Classical Heisenberg spins on the honeycomb lattice, with J₁, J₂, J₃ and J₆

The infinite honeycomb lattice consists of the integer points (x, y) with x − y not divisible by 3, with metric R² = x² + xy + y². Each site has a classical unit vector S in three dimensions, and H = Σ J Sᵢ·Sⱼ, counting each pair once, with couplings labelled by symmetry class.

class | R² | example | pairs per site
1 | 1 | (1,0) to (0,1) | 3/2
2 | 3 | (2,0) to (0,1) | 3
3 | 4 | (−1,0) to (1,0) | 3/2
6 | 12 | (−2,0) to (0,2) | 3

Bound the ground-state energy per site, E₀, for (J₁, J₂, J₃, J₆) = (−4, 2, 1, 1), (5, 5, 4, 4), (−12, −4, 5, 2) and (−3, −1, 1, −1).

Decimal bounds are rounded outwards (lower ones down, upper ones up). Gaps come from the printed bounds.

The Luttinger–Tisza method relaxes |S| = 1 on every site to ⟨|S|²⟩ = 1 on average. The energy is then a quadratic form in Fourier modes, so E₀ ≥ min λ(k), where λ is the lowest eigenvalue of Λ = ½ Σ J e^(ik·r), summed over the separations r from one sublattice to another. Here k·r = ux + vy, and the sublattices are those of (0,1) and (1,0). The nonzero upper entries are
Λ₁₁ = Λ₂₂ = J₂(cos(2u−v) + cos(u+v) + cos(u−2v)) + J₆(cos(4u−2v) + cos(2u+2v) + cos(2u−4v))
Λ₁₂ = (1/2)J₁(e^(i(u−v)) + e^(iv) + e^(−iu)) + (1/2)J₃(e^(2iu) + e^(−2iv) + e^(i(−2u+2v)))

Symmetric points of the zone, with some exact eigenvalues, are:
k₁ = (0°, 0°): (6J₂ + 6J₆ − 3J₁ − 3J₃)/2, (3J₁ + 6J₂ + 3J₃ + 6J₆)/2
k₂ = (120°, 0°): (−3J₂ − 3J₆)/2 (×2)
k₃ = (120°, 60°): (J₁ − 2J₂ − 3J₃ + 6J₆)/2, (3J₃ + 6J₆ − J₁ − 2J₂)/2

For (−4, 2, 1, 1), in terms of each class's mean C = ⟨Sᵢ·Sⱼ⟩, the energy per site is E = −6C₁ + 6C₂ + (3/2)C₃ + 3C₆ ≥ −33/2. A squared sum of the spins a, b, c, … of a cluster is never negative, and averaging it over the cluster's symmetry images constrains these means. Brackets give the classes of its pairs. Elaborate squares can do better than simple ones, but are listed only where they match the best bound from λ.
On the centred triangle a (1,−1), b (1,0), c (2,0), d (0,1) [ab, bc, bd in class 1; ac, ad, cd in 2], ⟨|a − b + c + d|²⟩ = 4 − 6C₁ + 6C₂, so L₁ = 2 − 3C₁ + 3C₂ ≥ 0.
On the centred triangle a (3,−2), b (−1,0), c (1,0), d (1,2) [ac, bc, cd in 3; ab, ad, bd in 6], ⟨|a + b + c + d|²⟩ = 4 + 6C₃ + 6C₆, so L₂ = 2 + 3C₃ + 3C₆ ≥ 0.
On the regular hexagon a (1,0), b (2,0), c (0,1), d (2,1), e (0,2), f (1,2) [ab, ac, bd, ce, df, ef in 1; ad, ae, bc, bf, cf, de in 2; af, be, cd in 3], ⟨|a − b − c + d + e − f|²⟩ = 6 − 12C₁ + 12C₂ − 6C₃, so L₃ = 1 − 2C₁ + 2C₂ − C₃ ≥ 0. So E + 11/2 = L₁ + L₂ + (3/2)L₃ ≥ 0.
In floating point, λ = 9/2, −9/2, −5/2 at the symmetric points. The least found is −11/2, at k = (90°, 0°).
Coplanar spins at azimuth k·r + φ on the site at r (one φ for each sublattice), with k = (90°, 0°), φ = (0°, 0°), all at polar angle 90° (as whenever none is given), have C = (1/3, −1/3, −1/3, −1/3) and E = −11/2. So E₀ = −11/2. Relative to the size of the upper bound, the gaps were 200% (bonds) and 0 (squares). The lower bound used only ⟨|S|²⟩ = 1, so it holds for every mode. The uniform mode has eigenvalue 9/2, so at magnetization M, E ≥ −11/2 + 10M², and a field h ≥ 20, which adds −hM, saturates the spins.

For (5, 5, 4, 4), E = (15/2)C₁ + 15C₂ + 6C₃ + 12C₆ ≥ −81/2.
On the sites of L₃, ⟨|a + b + c + d + e + f|²⟩ = 6 + 12C₁ + 12C₂ + 6C₃, so L₄ = 1 + 2C₁ + 2C₂ + C₃ ≥ 0.
On (2,0), (0,1), (1,2) [all pairs in class 2], ⟨|a + b + c|²⟩ = 3 + 6C₂, so L₅ = 1 + 2C₂ ≥ 0.
On (2,−2), (−2,0), (0,2) [all pairs in class 6], ⟨|a + b + c|²⟩ = 3 + 6C₆, so L₆ = 1 + 2C₆ ≥ 0. So E + 111/8 = (3/4)L₂ + (15/4)L₄ + (15/4)L₅ + (39/8)L₆ ≥ 0.
Here λ = 27/2, −27/2, 7/2 at the symmetric points. The least found is −13.5614, at k = (120°, 2.7°). A grid of N steps along each reciprocal period misses at most B(2π/N)²/8, where B sums bounds on Λ's second derivatives in those phases. With B = 98, the grids N = 8, 64, 8192 (refined only where needed, in interval arithmetic) have the least λ = −12.0355, −13.5504, −13.5614, and so prove E₀ ≥ −19.6, −13.67, −13.5615.
Coplanar spins with k = (120°, 2.7°), φ = (0°, −60°) have C = (0.0268269, −0.4989205, −0.0558128, −0.4953274) and E ≤ −13.5614. So −13.5615 ≤ E₀ ≤ −13.5614. The gaps were 199% (bonds), 2.3% (squares) and 0.00074% (Luttinger–Tisza, all from the grid and rounding).

For (−12, −4, 5, 2), E = −18C₁ − 12C₂ + (15/2)C₃ + 6C₆ ≥ −87/2.
On a (1,−1), b (−2,0), c (−1,0), d (0,1), e (0,2) [bc, de in 1; ac, ad, cd in 2; ab, ae, bd, ce in a further class 4, with R² = 7; be in 6], L₇ = ⟨|a + b − c − d + e|²⟩ = 5 − 4C₁ − 2C₂ + 2C₆ ≥ 0.
On the sites of L₂, ⟨|a + b − c + d|²⟩ = 4 − 6C₃ + 6C₆, so L₈ = 2 − 3C₃ + 3C₆ ≥ 0.
On the rectangle a (0,−1), b (−1,0), c (1,0), d (0,1) [ab, cd in 1; ac, bd in 2; ad, bc in 3], ⟨|b + c − a − d|²⟩ = 4 − 4C₁ − 4C₂ + 4C₃, so L₉ = 1 − C₁ − C₂ + C₃ ≥ 0.
On the sites of L₁, L₁₀ = ⟨|a − 2b + c + d|²⟩ = 7 − 12C₁ + 6C₂ ≥ 0. So E + 41/2 = (3/4)L₇ + (3/2)L₈ + 12L₉ + (1/4)L₁₀ ≥ 0.
Here λ = −33/2, 3, −7/2 at the symmetric points. The least found is −19.8329, at k = (39.6°, 0°). With B = 208/3, the grids N = 8, 64, 8192 have the least λ = −19.6421, −19.8325, −19.8329, and so prove E₀ ≥ −25.0, −19.917, −19.8330.
Coplanar spins with k = (0°, −39.6°), φ = (0°, 0°) have C = (0.84701, 0.57614, 0.45825, −0.18500) and E ≤ −19.8329. So −19.8330 ≤ E₀ ≤ −19.8329. The gaps were 119% (bonds), 3.4% (squares) and 0.00050% (Luttinger–Tisza, all from the grid and rounding).

For (−3, −1, 1, −1), E = −(9/2)C₁ − 3C₂ + (3/2)C₃ − 3C₆ ≥ −12. Better, E + 9 = (3/2)L₉ + 3(1 − C₁) + (3/2)(1 − C₂) + 3(1 − C₆) ≥ 0.
Here λ = −9, 3, −5 at the symmetric points. The least found is −9, at k₁.
Collinear spins with k = (0°, 0°), φ = (0°, 0°) have C = (1, 1, 1, 1) and E = −9. So E₀ = −9. The gaps were 33% (bonds) and 0 (squares).